Sobolev's inequality for an ellipsoidal well

A particle in three dimensions has H = −∇² − λv (ħ²/2m = 1), with v = e^(−s)/s and s² = x² + xy + 2y² − yz + 9z². Enclose the coupling λ* above which it binds.

Bounds are rounded outwards (lower ones down, upper ones up). Their gap and ratio come from the rounded numbers as printed.

Sobolev's inequality ∫|∇ψ|² ≥ 3(π/2)^(4/3)‖ψ‖₆² and Hölder's exclude binding while λ(∫v^(3/2))^(2/3) ≤ 3(π/2)^(4/3). The form s² has the matrix [[1, 1/2, 0], [1/2, 2, −1/2], [0, −1/2, 9]], with determinant 31/2 and trace 12. As ∫s²v^(3/2) ds = √6·√π/9, ∫v^(3/2) = 4π·(√6·√π/9)/√(31/2) = 8√93·π^(3/2)/279, and λ* ≥ 3(837π/1024)^(1/3) > 4.10.

For a trial function f(s), cut off far out, |∇s|² averages to a third of the trace. Here f = (1 − e^(−3s/2))/s has ∫s²f′² ds = 3/4 and ∫s²vf² ds = ln(25/16), so λ* ≤ 4·(3/4)/(ln(25/16)) = 3/ln(25/16) < 6.73.

So 4.10 ≤ λ* ≤ 6.73, a gap of 39% of the upper bound. The bounds' ratio is 1.64, of which a factor 1.60 is the arithmetic over the geometric mean of the matrix's eigenvalues.